Bounds on ⟨1/r₂⟩ and ⟨1/r₁₂⟩ in the lowest D state of charges −2, −1, +6 with masses 2, 3, ∞

Particles 1, 2 and 3 have charges −2, −1, +6 and masses 2, 3, ∞, and move in continuous space. With ħ = 1,
H = p₁²/4 + p₂²/6 − 12/r₁ − 6/r₂ + 2/r₁₂,
where r₁ and r₂ are measured from particle 3.
The D sector has L = 2 and even parity. Enclose ⟨1/r₂⟩ and ⟨1/r₁₂⟩ in the lowest D state of the exact problem.

Bounds and intervals are rounded outwards (lower ends down, upper ends up). Percentages come from the printed bounds.

Let E(h) be the sector's lowest level for H + hO. The exact state of H is a trial function for it, so E(h) ≤ E(0) + h⟨O⟩, and for h > 0
(E(h) − E(0))/h ≤ ⟨O⟩ ≤ (E(0) − E(−h))/h.
Both sides need lower bounds on E(±h), but only an upper bound on E(0), which Rayleigh–Ritz gives. The lower bounds are Temple's E ≥ ⟨H⟩ − σ²/(ρ − ⟨H⟩), with σ² the variance of Lehmann's optimal function. The number ρ bounds the second level of H ± hO from below. It comes from a comparison atom with a fixed centre, by Bazley's projection, which replaces 1/r₁₂ by the inverse of the matrix of r₁₂ on a few hydrogenic states. If each energy is enclosed to within δ, then for small h the interval's width is about |E″|h + 2δ/h, and the two errors balance at h = √(2δ/|E″|).

O = 1/r₂ in the D state. The functions are
ψ = [w₂²P(Ω) + w₁w₂P(Ω − 2) + w₁²P(Ω − 4)] exp(−24r₁ − 5.2r₂) + [w₂²P(Ω − 1) + w₁w₂P(Ω − 2)] exp(−18r₁ − 18r₂),
where wⱼ = xⱼ + iyⱼ, and each P(n) is any polynomial of degree n in r₁, r₂, r₁₂ (absent for n < 0).
h | ⟨O⟩ at Ω = 2 (16 terms, 0.07 s) | ⟨O⟩ at Ω = 4 (76 terms, 1 s) | ⟨O⟩ at Ω = 5 (135 terms, 4 s)
0.2 | [1.25, 1.42] | [1.300, 1.369] | [1.300, 1.368]
0.06 | [1.17, 1.50] | [1.322, 1.347] | [1.323, 1.345]
0.02 | [0.88, 1.78] | [1.324, 1.344] | [1.3292, 1.3389]
0.006 | [−0.2, 2.9] | [1.312, 1.356] | [1.328, 1.340]
0.002 | [−3.1, 5.8] | [1.27, 1.40] | [1.319, 1.349]
0.0006 | [−14, 16] | [1.13, 1.54] | [1.286, 1.382]
At h = −0.02, H + hO = 0.25p₁² + (1/6)p₂² − 12/r₁ − 6.02/r₂ + 2/r₁₂. Without the repulsion its second level is 1s4d at −147.398, and projecting on 9 states gives −145.533, which rounds down to ρ = −145.54. The last column's entry at h = 0.02 comes from E(−0.02) ≥ −146.694101, E(0) ≤ −146.667324 and E(0.02) ≥ −146.640739, and the others likewise from bounds that aren't shown. The Ritz functions themselves give ⟨O⟩ = 1.3383, 1.3340 and 1.3340, uncertified. Second differences of Ritz values give |E″| ≈ 0.33, so the balance predicts h ≈ 0.027 at Ω = 4 (δ = 1.2e-4) and h ≈ 0.013 at Ω = 5 (δ = 2.9e-5), and is quoted only where it fits the table.

O = 1/r₁₂ in the D state.
h | ⟨O⟩ at Ω = 2 (16 terms, 0.07 s) | ⟨O⟩ at Ω = 4 (76 terms, 1 s) | ⟨O⟩ at Ω = 5 (135 terms, 5 s)
0.2 | [1.24, 1.41] | [1.299, 1.368] | [1.299, 1.367]
0.06 | [1.17, 1.49] | [1.321, 1.346] | [1.322, 1.344]
0.02 | [0.88, 1.78] | [1.324, 1.343] | [1.3286, 1.3382]
0.006 | [−0.2, 2.9] | [1.312, 1.355] | [1.327, 1.340]
0.002 | [−3.1, 5.8] | [1.27, 1.40] | [1.318, 1.349]
0.0006 | [−14, 16] | [1.13, 1.54] | [1.285, 1.382]
At h = −0.02, H + hO = 0.25p₁² + (1/6)p₂² − 12/r₁ − 6/r₂ + 1.98/r₁₂. Without the repulsion its second level is 1s4d at −147.375, and projecting on 9 states gives −145.533, which rounds down to ρ = −145.54. The last column's entry at h = 0.02 comes from E(−0.02) ≥ −146.694088, E(0) ≤ −146.667324 and E(0.02) ≥ −146.640752, and the others likewise from bounds that aren't shown. The Ritz functions themselves give ⟨O⟩ = 1.3378, 1.3334 and 1.3334, uncertified. Second differences of Ritz values give |E″| ≈ 0.33, so the balance predicts h ≈ 0.027 at Ω = 4 (δ = 1.2e-4) and h ≈ 0.013 at Ω = 5 (δ = 2.9e-5), and is quoted only where it fits the table.

What follows, from the best two ends in each table.
1.3292 ≤ ⟨1/r₂⟩ ≤ 1.3389, a width of 0.73% of its midpoint. By Jensen's inequality ⟨r₂⟩ ≥ 0.746.
1.3286 ≤ ⟨1/r₁₂⟩ ≤ 1.3382, a width of 0.72% of its midpoint. By Jensen's inequality ⟨r₁₂⟩ ≥ 0.747.